Two-electron density-matrix bounds for quartet RuO⁺ at 2.8 Å, (11e, 9o)

The bond is stretched from 1.67 to 2.8 Å. H is the Coulomb Hamiltonian of 11 electrons in the 9 natural orbitals of a ⁴B₁ CASSCF/def2-SVP (core potential on Ru) solution, with 6 inner orbitals (4 a₁, 1 b₁, 1 b₂) kept full. This finite model is defined by its integrals in double precision, and its lower bounds say nothing about the continuum.

Orbitals (C2v labels; main atomic weights; outer means beyond the valence shells):
1 (a₁): σ on O; O 2s 81%, O 2p 19%
2 (b₂): Ru 4dπ
3 (a₁): σ on O; O 2p 80%, O 2s 18%
4 (b₁): π; O 2p 51%, Ru 4d 49%
5 (a₁): Ru 4d
6 (b₂): O 2pπ
7 (a₂): Ru 4dδ
8 (b₁): π*; Ru 4d 51%, O 2p 49%
9 (a₁): outer O pσ

The determinant Φ with occupations |222211100⟩ and unpaired spins up lies at −168.2970 hartree. E is H's lowest quartet eigenvalue, in millihartree (mEh) from there, and −E will be called the correlation energy. How closely does each positivity condition bound E, and what does it forbid?

Energy bounds are rounded outwards (lower ones down, upper ones up). The gaps and percentages that follow come from the printed numbers, and are rounded down where marked ≥.

⟨H⟩ is linear in the one- and two-electron density matrices (the moments), so its minimum under conditions that every state obeys is a lower bound, here certified in interval arithmetic. The minimizing moments are called the optimum. With annihilators a, occupations n = a†a and their total N, ⟨B†B⟩ ≥ 0 for any linear combination B of monomials aa (D), a†a† (Q) or a†a (G). For aaa (T1) or a†aa (T2), the three-electron terms cancel in ⟨B†B + BB†⟩ ≥ 0. T2′ is ⟨B†B + CC†⟩ ≥ 0, where C is of type a†aa and B adds single annihilators to it. The moments are averaged over the quartet (Ψ's below, too), and obey the sum rules ⟨S²⟩ = 15/4 and ⟨X(N − 11)⟩ = 0 for X = 1 or a†a. So the 11 electrons form 16 singlet and 39 triplet pairs, and the 7 holes 6 and 15. The 498 distinct moments fill blocks of these sizes.
operators | A₁ | A₂ | B₁ | B₂
D, Q, spin 0 | 17 | 8 | 10 | 10
D, Q, spin 1 | 8 | 8 | 10 | 10
G, spin 0 | 25 | 16 | 20 | 20
G, spin 1 | 25 | 16 | 20 | 20
T1, spin 1/2 | 64 | 56 | 60 | 60
T1, spin 3/2 | 16 | 24 | 22 | 22
T2, spin 1/2 | 196 | 169 | 182 | 182
T2, spin 3/2 | 80 | 80 | 82 | 82

H couples Φ by V = 77 mEh to a function with occupations |222111110⟩ that lies Δ = 220 above it, so those two alone reach about Δ/2 − √(V² + Δ²/4) = −24. Full CI (950 ⁴B₁ functions) gives a state Ψ with the leading weights |222111110⟩ 0.567, |222211100⟩ 0.234, |222011120⟩ 0.191, |220111112⟩ 0.0034, |221111111⟩ 0.0014, |220211102⟩ 0.0014 and occupations 2.000, 1.999, 1.985, 1.043, 1.001, 1.000, 1.000, 0.957, 0.014. With such a weight, Φ may lie well above the Hartree–Fock determinant, which would make relative gaps look smaller. Another quartet lies only about 8.4 mEh higher, so an optimum may resemble a mixture of states more than Ψ. Ψ proves E ≤ −304.33 and is numerically exact, so a lower bound's gap to that is its own slack. Among cheaper upper bounds, CISD (131 functions) gives −293.5, CISDT (467 functions) gives −301.5 and CISDTQ (818 functions) gives −304.33, with excitations counted by orbital occupations.

In the ladder, Pauli caps each spin orbital at one electron. An eigenvalue is the least value of a condition's mean square over B with coefficients of norm 1, and the last column has those below −10⁻⁵ of the next two conditions, at each optimum.
conditions | E ≥ | gap | gap over −E | seconds | eigenvalues
D | −13697 | 13392.67 | 4401% | 0.1 | Q −4.5, G −25
D+Pauli | −11891 | 11586.67 | 3807% | 0.2 | Q −1.0, G −9.0
DQ | −2980 | 2675.67 | 879% | 0.2 | G −2.3, T1 −0.50
DG | −436.0 | 131.67 | 43% | 0.3 | Q −0.30, T1 −0.30
DQG | −316.37 | 12.04 | 4.0% | 0.4 | T1 −0.086, T2 −0.15
DQG+T1 | −313.04 | 8.71 | 2.9% | 1.1 | T2 −0.040, T2′ −0.049
DQG+T2 | −309.18 | 4.85 | 1.6% | 5.5 | T1 −0.0017, T2′ −0.0022
DQG+T1+T2 | −308.97 | 4.64 | 1.5% | 7.6 | T2′ −0.0024
DQG+T1+T2′ | −307.75 | 3.42 | 1.1% | 7.9 | –

D alone lets orbital 5 [Ru 4d] hold 5.48 electrons, and Pauli closes 13% of the D gap.

The D+Pauli optimum violates Q, for example on orbital 7 [Ru 4dδ]. For B = a†₇↑a†₇↓, B†B = (1−n₇↑)(1−n₇↓) = 1 − n₇↑ − n₇↓ + n₇↑n₇↓ has the rounded mean 0.000 in Ψ, but −1.000 in that optimum. In all, Q closes 77% of the D+Pauli gap. Imposing this inequality alone gives E ≥ −11861, or 0.3% of the gain from Q.

The DQ optimum violates G, for example on orbitals 7 [Ru 4dδ] and 9 [outer O pσ]. For B = a†₉↑a₇↑, B†B = n₇↑(1−n₉↑) = n₇↑ − n₇↑n₉↑ has the mean 0.497 in Ψ, but −1.059 in that optimum. In all, G closes 99.6% of the DQ gap. Imposing this inequality alone gives E ≥ −2976, or 0.2% of the gain from G. All of G on these 2 orbitals gives E ≥ −2967, or 0.5% of that gain.

The DG optimum violates Q, for example on orbital 2 [Ru 4dπ]. For B = a†₂↑a†₂↓, B†B = (1−n₂↑)(1−n₂↓) = 1 − n₂↑ − n₂↓ + n₂↑n₂↓ has the rounded mean 0.000 in Ψ, but −0.106 in that optimum. In all, Q closes 91% of the DG gap. Imposing this inequality alone gives E ≥ −432.2, or 3.2% of the gain from Q.

The DQG optimum violates T1, for example on orbitals 4 [π] and 8 [π*]. For B = a₈↓a₈↑a₄↑ (braces are anticommutators), {B†, B} = n₄↑n₈↑n₈↓ + (1−n₄↑)(1−n₈↑)(1−n₈↓) = 1 − n₄↑ − n₈↑ − n₈↓ + n₄↑n₈↑ + n₄↑n₈↓ + n₈↑n₈↓ has the rounded mean 0.000 in Ψ, but −0.041 in that optimum. In all, T1 closes 28% of the DQG gap. Imposing this inequality alone gives E ≥ −316.15, or 6.6% of the gain from T1. All of T1 on these 2 orbitals gives E ≥ −316.15, or 6.6% of that gain.

The DQG optimum violates T2, for example on orbitals 2 [Ru 4dπ], 4 [π], 6 [O 2pπ] and 8 [π*]. Take B₁ = a†₆↓a₈↓a₈↑, B₂ = a†₂↓a₈↓a₄↑ and B₃ = a†₂↓a₈↑a₄↓.
rounded mean of | Ψ | DQG
{B₁†, B₁} = (1−n₆↓)n₈↑n₈↓ + n₆↓(1−n₈↑)(1−n₈↓) = n₆↓ − n₆↓n₈↑ − n₆↓n₈↓ + n₈↑n₈↓ | 0.214 | 0.189
{B₂†, B₂} = (1−n₂↓)n₄↑n₈↓ + n₂↓(1−n₄↑)(1−n₈↓) | 0.095 | 0.071
{B₃†, B₃} = (1−n₂↓)n₄↓n₈↑ + n₂↓(1−n₄↓)(1−n₈↑) | 0.095 | 0.060
{B₁†, B₂} = [n₈↓ + (1−n₈↓)]a†₂↓a†₈↑a₆↓a₄↑ = a†₂↓a†₈↑a₆↓a₄↑ | 0.000 | 0.067
{B₁†, B₃} = −[n₈↑ + (1−n₈↑)]a†₂↓a†₈↓a₆↓a₄↓ = −a†₂↓a†₈↓a₆↓a₄↓ | −0.001 | −0.086
{B₂†, B₃} = [(1−n₂↓) + n₂↓]a†₄↑a†₈↓a₈↑a₄↓ = a†₄↑a†₈↓a₈↑a₄↓ | 0.095 | 0.071
For B = B₁ − B₂ + B₃, the last column gives ⟨B†B + BB†⟩ = 0.189 + 0.071 + 0.060 − 2×0.067 − 2×0.086 − 2×0.071 = −0.128, against 0.212 in Ψ. In all, T2 closes 60% of the DQG gap. Imposing this 3×3 block alone gives E ≥ −316.11, or 3.6% of the gain from T2. All of T2 on these 4 orbitals gives E ≥ −315.65, or 10% of that gain.

The DQG+T1 optimum violates T2, for example on orbitals 2 [Ru 4dπ] and 3 [σ on O]. For B = a†₃↓a₂↓a₂↑, {B†, B} = n₂↑n₂↓(1−n₃↓) + (1−n₂↑)(1−n₂↓)n₃↓ = n₃↓ + n₂↑n₂↓ − n₂↑n₃↓ − n₂↓n₃↓ has the mean 0.007 in Ψ, but −0.005 in that optimum. In all, T2 closes 47% of the DQG+T1 gap. Imposing this inequality alone gives E ≥ −313.02, or 0.5% of the gain from T2. All of T2 on these 2 orbitals gives E ≥ −313.02, or 0.5% of that gain.

T2′ closes 26% of the DQG+T1+T2 gap. Its eigenvalue −0.0024 at that optimum belongs to B = 0.40 a₈↑ − 0.35 a†₇↑a₅↑a₂↑ + 0.34 a₄↑ − 0.29 a†₇↓a₅↓a₂↑ + 0.24 a†₅↓a₈↓a₅↑ + …

The optima's moments, here and above, are uncertified. In this selection, n with no arrow counts both spins, and S is an orbital's spin.
rounded mean of | Ψ | DQG+T1+T2′ | DQG+T1 | DQG | DQ
n₁ | 2.000 | 1.999 | 1.995 | 1.996 | 1.813
n₂ | 1.999 | 1.728 | 1.618 | 1.603 | 1.479
n₃ | 1.985 | 1.981 | 1.958 | 1.963 | 1.514
n₄ | 1.043 | 1.102 | 1.158 | 1.182 | 1.010
n₅ | 1.001 | 1.138 | 1.223 | 1.246 | 1.022
n₆ | 1.000 | 1.045 | 1.060 | 1.063 | 1.001
n₇ | 1.000 | 1.021 | 1.031 | 1.027 | 1.000
n₈ | 0.957 | 0.970 | 0.939 | 0.900 | 1.001
n₉ | 0.014 | 0.016 | 0.018 | 0.021 | 1.160
a†₈↑a†₈↓a₄↓a₄↑ | −0.213 | −0.234 | −0.261 | −0.237 | −0.003
a†₉↑a†₉↓a₃↓a₃↑ | −0.076 | −0.078 | −0.081 | −0.087 | 0.000
S₅·S₇ | 0.250 | 0.212 | 0.185 | 0.183 | 0.000
S₆·S₇ | −0.163 | −0.095 | −0.044 | 0.017 | 0.025

So −307.75 ≤ E ≤ −304.33. CISD provably holds at least 293.5/316.37 ≥ 92.7% of the correlation energy by DQG, and 293.5/307.75 ≥ 95.3% by DQG+T1+T2′.